³⁶Ar in Elliott's model with pairing: Casimir bounds

³⁶Ar is modelled as ten protons and ten neutrons in the sd shell, a finite basis of six oscillator orbitals, outside ¹⁶O. In MeV,
H = −0.02 Q·Q − 0.2 P,
where Q = Σ √(16π/5) r²Y₂ is Elliott's quadrupole operator within the shell (oscillator length 1), and P is isovector pairing, which has the eigenvalue 6 on one fully coherent L = S = 0 pair. Bound the ground-state energy E.

Bounds are rounded outwards (lower ones down, upper ones up). Gaps come from the printed numbers.

E is at least the sum of the terms' separate minima, which group theory bounds. Q·Q = 4C − 3L(L + 1) ≤ 4C, with the SU(3) Casimir C = λ² + μ² + λμ + 3λ + 3μ. The orbital symmetry is a Young diagram of 20 boxes, with at most four columns (for the four spin–isospin states). Its greatest C comes from giving its rows to orbitals (n_z, n_x, n_y) in an extreme order, with λ = Σ(n_z − n_x) and μ = Σ(n_x − n_y). For [4 4 4 4 4],
4·(2,0,0) + 4·(1,1,0) + 4·(1,0,1) + 4·(0,2,0) + 4·(0,1,1) = (16, 16, 8), so (λ, μ) = (0, 8) and C = 88.
The five diagrams are:
diagram | quanta | (λ, μ) | C | −0.08 C
[4 4 4 4 4] | (16, 16, 8) | (0, 8) | 88 | −7.04
[4 4 4 4 3 1] | 4·(2,0,0) + 4·(1,1,0) + 4·(1,0,1) + 4·(0,2,0) + 3·(0,1,1) + (0,0,2) = (16, 15, 9) | (1, 6) | 64 | −5.12
[4 4 4 4 2 2] | 4·(2,0,0) + 4·(1,1,0) + 4·(1,0,1) + 4·(0,2,0) + 2·(0,1,1) + 2·(0,0,2) = (16, 14, 10) | (2, 4) | 46 | −3.68
[4 4 4 3 3 2] | 4·(2,0,0) + 4·(1,1,0) + 4·(0,2,0) + 3·(1,0,1) + 3·(0,1,1) + 2·(0,0,2) = (15, 15, 10) | (0, 5) | 40 | −3.2
[4 4 3 3 3 3] | 4·(2,0,0) + 4·(1,1,0) + 3·(1,0,1) + 3·(0,2,0) + 3·(0,1,1) + 3·(0,0,2) = (15, 13, 12) | (2, 1) | 16 | −1.28

The SO(5) quasi-spin Casimir gives P = (20 − v)(10 − v)/8 + [t(t + 1) − T(T + 1)]/2, when v nucleons of isospin t are unpaired. For T ≥ 0, its greatest values are 25 at (v, t, T) = (0, 0, 0), 22 at (0, 0, 2), 19 at (2, 1, 0), 18 at (2, 1, 1) and 17 at (2, 0, 1). Together, E ≥ −7.04 − 0.2·25 = −12.04 MeV.

The density-matrix conditions DQG (⟨O†O⟩ ≥ 0 for O quadratic in the nucleon operators) and T1, T2 (⟨O†O + OO†⟩ ≥ 0 for cubic O) treat the terms together. The caps Q·Q ≤ 352 and P ≤ 25 can be added to them. Gaps to the best upper bound are shares of the quadrupole energy's cap, 7.04 MeV, and the relaxations' means are uncertified.
method | bound | gap | ⟨Q·Q⟩ | ⟨P⟩ | time
separate minima | ≥ −12.04 | 16% | – | – | –
DQG | ≥ −11.82 | 13% | 347.13 | 24.38 | 60 ms
DQG, caps | ≥ −11.82 | 13% | 347.13 | 24.38 | 50 ms
DQG, T1, T2 | ≥ −11.07 | 2.7% | 336.37 | 21.69 | 0.6 s
DQG, T1, T2, caps | ≥ −11.07 | 2.7% | 336.37 | 21.69 | 0.7 s
Hartree–Fock | ≤ −9.12 | – | 306.09 | 15.00 | 0.1 s
diagonalization | ≤ −10.88 | – | 335.07 | 20.90 | 0.2 s

With T1 and T2, the caps add nothing to these digits. In the best trial state, the terms fall short of their caps by 0.02·(352 − 335.07) ≈ 0.34 MeV (Q·Q) and 0.2·(25 − 20.90) ≈ 0.82 MeV (P). In all, −11.07 ≤ E ≤ −10.88 MeV, with the lower bound from the row for DQG, T1 and T2, whose own certificate isn't printed. Any other diagram raises the separate minima by at least 1.92, and E is at most 1.16 above them, so the ground state has weight at least 1 − 1.16/1.92 ≥ 0.39 in [4 4 4 4 4].